Bound states of a waveguide link with two leads

· ← A · · ·
· · B C D E
· F G H · ·
I J · ↓ · ·

The lettered columns are 3, 3, 1, 3, 1 and 3 wide, and the rows, from the top, 2, 1, 2 and 2 high. Each arrow continues its row or column to infinity. With hard walls, bound the eigenvalues λₙ of −∇² below the continuum.

Bounds are rounded outwards (lower ones down, upper ones up). Gaps and binding energies come from the printed numbers.

The leads are 2 and 3 wide, so the continuum's edge is π²/9 = 1.096623. Hersch's method gives each shared border its own number p, and adds p∫ψ² over that border to the energy on one side and −p∫ψ² on the other, which changes nothing in total. Each piece then separates into intervals with these Robin coefficients at their ends (∞ at walls), and λ₁ is at least the lowest piece's level. The table gives each interval's two coefficients and its ground state, with rounded constants and coordinates measured within the piece, and adds up the exact levels, each rounded down.

piece | x ends: ground state | y ends: ground state | level ≥
A | (1.22, ∞): sin(2.10(1−x)) | (−1.8, ∞): sinh(1.80(2−y)) | 4.399 − 3.231 = 1.168
B | (∞, 0.1): sin(1.63x) | (−1.3, 1.8): sinh(1.26(1−y) + 0.87) | 2.663 − 1.599 = 1.064
C | (−0.1, 2.9): sin(0.396(3−x) + 0.14) | (−0.7, ∞): sin(0.921(1−y)) | 0.156 + 0.847 = 1.003
D | (−2.9, 2.9): exp(−2.9x) | (∞, ∞): sin(πy) | −8.410 + 9.869 = 1.459
E | (−2.9, ∞): sinh(2.90(3−x)) | (∞, ∞): sin(πy) | −8.410 + 9.869 = 1.459
F | (∞, −0.2): sin(0.351x) | (0.3, ∞): sin(0.940(2−y)) | 0.123 + 0.883 = 1.006
G | (0.2, −0.5): cosh(0.666x + 0.31) | (∞, 1.3): sin(1.20y) | −0.444 + 1.436 = 0.992
H | (0.5, ∞): sin(0.725(3−x)) | (0.35, 0.7): cos(0.655y − 0.49) | 0.525 + 0.428 = 0.953
I | (∞, −1.2): sinh(1.20x) | (∞, ∞): sin(πy/2) | −1.436 + 2.467 = 1.031
J | (1.2, ∞): sin(0.843(3−x)) | (∞, −0.3): sin(0.526y) | 0.710 + 0.277 = 0.987

The lead at A, with p = −1.22, has π²/4 − 1.22² ≥ 0.979 and the lead at H, with p = −0.35, has π²/9 − 0.35² ≥ 0.974. So λ₁ ≥ 0.953.

Cutting off a lead 1.5 widths down with a Robin wall of coefficient κ leaves a tail that costs at least its threshold minus κ². So λₙ is at least the smaller of that and the cut region's n-th level, which finite elements bound by Lehmann–Goerisch. The same functions, with tails that decay at the rate κ, give upper bounds. Binding is the edge minus the upper bound.

n | widest lead's κ | lower | upper | binding/edge | gap/binding
1 | 0.1719 | 1.06701 | 1.06704 | 2.70% | 0.10%

Neumann cuts at the arrows' tails (Robin ones in narrower leads) leave level 2 at or above 1.457, so exactly one level lies below the edge. The maps give the trial probabilities in percent (uncertified).

n = 1, with 52% in the leads:
 ·  · <1  ·  ·  ·
 ·  ·  1  4 <1 <1
 ·  1  4 38  ·  ·
<1 <1  ·  ·  ·  ·